Projector identities for a valence-bond solid on an open chain of six sites

H is a sum over bonds i–j of polynomials in x = Sᵢ·Sⱼ (ħ = 1). Enclose its lowest eigenvalue E₀ for
  (a) spins 1, 3/2, 2, 2, 3/2, 1, with 2x on 1–2, 5–6; 4x³ + 32x² + 70x on 2–3, 4–5; x² + 10x on 3–4
  (b) spins 1, 3/2, 3/2, 3/2, 3/2, 1, with 2x on 1–2, 5–6; 64x³ + 464x² + 973x on 2–3, 4–5; 16x² + 103x on 3–4
  (c) spins 1/2, 3/2, 2, 2, 3/2, 1/2, with 4x on 1–2, 5–6; 2x² + 14x on 2–3, 4–5; x³ + 14x² + 64x on 3–4

Bounds are rounded outwards (lower ones down, upper ones up). Percentages come from the rounded numbers as printed.

(a) On a bond of total spin S, x = [S(S+1) − sᵢ(sᵢ+1) − sⱼ(sⱼ+1)]/2, which gives each term's whole spectrum:
bonds | S | x | term
1–2, 5–6 | 1/2, 3/2, 5/2 | −5/2, −1, 3/2 | −5, −2, 3
2–3, 4–5 | 1/2, 3/2, 5/2, 7/2 | −9/2, −3, −1/2, 3 | −63/2, −30, −55/2, 606
3–4 | 0, 1, 2, 3, 4 | −6, −5, −3, 0, 4 | −24, −25, −21, 0, 56
The least values give E₀ ≥ 2·(−5) + 2·(−63/2) − 25 = −98.

Following Affleck, Kennedy, Lieb and Tasaki, split each spin s into 2s spins ½, put m singlets on each bond, and symmetrize each site. A bond then has S ≤ sᵢ + sⱼ − m. Expanding this state in coherent states shows that its ⟨x⟩ is (sᵢ + 1)(sⱼ + 1) times the mean of Ωᵢ·Ωⱼ for unit vectors with the weight Π(1 − Ωᵢ·Ωⱼ)ᵐ. On a bond in no loop, that mean is −m/(m + 2). In the valence-bond state,
  1–2, 5–6: m = 2 and S ≤ 1/2, so x = −5/2 and the term is −5
  2–3, 4–5: m = 1 and S ≤ 5/2, so (2x + 9)(x + 3)(2x + 1) = 4x³ + 32x² + 69x + 27 vanishes and the term is −27 + x, with ⟨x⟩ = (5/2)·3·(−1/3) = −5/2
  3–4: m = 3 and S ≤ 1, so (x + 6)(x + 5) = x² + 11x + 30 vanishes and the term is −30 − x, with ⟨x⟩ = 3·3·(−3/5) = −27/5
This gives ⟨H⟩ = 2·(−5) + 2·(−59/2) − 123/5 = −468/5 = −93.6.

Hence −98 ≤ E₀ ≤ −93.6, a gap of 18% of the combined range of the leftover multiples of x (25). Numerically (uncertified) E₀ ≈ −94.4432, so the lower bound has 81% of the slack.

(b) The spectra are
bonds | S | x | term
1–2, 5–6 | 1/2, 3/2, 5/2 | −5/2, −1, 3/2 | −5, −2, 3
2–3, 4–5 | 0, 1, 2, 3 | −15/4, −11/4, −3/4, 9/4 | −1995/4, −1991/4, −1983/4, 21069/4
3–4 | 0, 1, 2, 3 | −15/4, −11/4, −3/4, 9/4 | −645/4, −649/4, −273/4, 1251/4
The least values give E₀ ≥ 2·(−5) + 2·(−1995/4) − 649/4 = −4679/4 = −1169.75.

In the valence-bond state,
  1–2, 5–6: m = 2 and S ≤ 1/2, so x = −5/2 and the term is −5
  2–3, 4–5: m = 1 and S ≤ 2, so (4x + 15)(4x + 11)(4x + 3) = 64x³ + 464x² + 972x + 495 vanishes and the term is −495 + x, with ⟨x⟩ = (5/2)·(5/2)·(−1/3) = −25/12
  3–4: m = 2 and S ≤ 1, so (4x + 15)(4x + 11) = 16x² + 104x + 165 vanishes and the term is −165 − x, with ⟨x⟩ = (5/2)·(5/2)·(−1/2) = −25/8
This gives ⟨H⟩ = 2·(−5) + 2·(−5965/12) − 1295/8 ≤ −1166.0416.

Hence −1169.75 ≤ E₀ ≤ −1166.0416, a gap of 21% of the combined range of the leftover multiples of x (18). Numerically E₀ ≈ −1166.1008, so the lower bound has 98% of the slack.

(c) The spectra are
bonds | S | x | term
1–2, 5–6 | 1, 2 | −5/4, 3/4 | −5, 3
2–3, 4–5 | 1/2, 3/2, 5/2, 7/2 | −9/2, −3, −1/2, 3 | −45/2, −24, −13/2, 60
3–4 | 0, 1, 2, 3, 4 | −6, −5, −3, 0, 4 | −96, −95, −93, 0, 544
The least values give E₀ ≥ 2·(−5) + 2·(−24) − 96 = −154.

In the valence-bond state,
  1–2, 5–6: m = 1 and S ≤ 1, so x = −5/4 and the term is −5
  2–3, 4–5: m = 2 and S ≤ 3/2, so (2x + 9)(x + 3) = 2x² + 15x + 27 vanishes and the term is −27 − x, with ⟨x⟩ = (5/2)·3·(−1/2) = −15/4
  3–4: m = 2 and S ≤ 2, so (x + 6)(x + 5)(x + 3) = x³ + 14x² + 63x + 90 vanishes and the term is −90 + x, with ⟨x⟩ = 3·3·(−1/2) = −9/2
This gives ⟨H⟩ = 2·(−5) + 2·(−93/4) − 189/2 = −151.

Hence −154 ≤ E₀ ≤ −151, a gap of 12% of the combined range of the leftover multiples of x (25). Numerically E₀ ≈ −151.0782, so the lower bound has 97% of the slack.